IMS localization for one electron and a row of nuclei

(a) One electron has H = −∇² − Σ2Zᵢ/rᵢ in Rydberg units, with fixed charges Z = (1, 1, 2) on a line at x = (0, 3, 6). Enclose its lowest energy E₀, without the nuclei's repulsion.
(b) As in (a), with x = (0, 10, 20).

Bounds are rounded outwards (lower ones down, upper ones up), and each ramp's cost is rounded up. Percentage gaps come from the rounded numbers as printed.

(a) Sharing the kinetic energy in proportion to the charges gives the united atom's energy. The united atom gives E₀ ≥ −(1 + 1 + 2)² = −16. To use the distances, write H = ΣJHJ − Σ|∇J|² for cut-offs J on overlapping slabs, with ΣJ² = 1. A cosine ramp of width w costs π²/(4w²) < 5/(2w²), and a slab pays for its narrower ramp. With the kinetic energy a slab's own nucleus gives at least −Z², and each other one at least −2Z over its distance from the slab.

With the ramps on [5/4, 5/2] and [15/4, 5], the slabs give
  around x = 0: −1 − 4 − 8/7 − 8/5 = −271/35 > −7.75
  around x = 3: −1 − 8/5 − 4 − 8/5 = −41/5 = −8.2
  around x = 6: −4 − 8/15 − 8/3 − 8/5 = −44/5 = −8.8
and E₀ is at least the least of these.

The 1s state of charge Z has ⟨1/r⟩ = 1/R − (1/R + Z)e^(−2ZR) about a point at distance R. The 1s state at x = 6 gives E₀ ≤ −4 − 1/3 + 13e^(−24)/3 − 2/3 + 14e^(−12)/3 < −4.99.

So −8.80 ≤ E₀ ≤ −4.99, a gap of 76% of the upper bound's size.

(b) The united atom gives E₀ ≥ −(1 + 1 + 2)² = −16.

With the ramps on [3, 9] and [14, 18], the slabs give
  around x = 0: −1 − 2 − 4/11 − 5/72 = −2719/792 > −3.44
  around x = 10: −1 − 2/3 − 2 − 5/32 = −367/96 > −3.83
  around x = 20: −4 − 1/7 − 1/2 − 5/32 = −1075/224 > −4.80
and E₀ is at least the least of these.

The 1s state at x = 20 gives E₀ ≤ −4 − 1/10 + 41e^(−80)/10 − 1/5 + 21e^(−40)/5 < −4.29.

So −4.80 ≤ E₀ ≤ −4.29, a gap of 12% of the upper bound's size.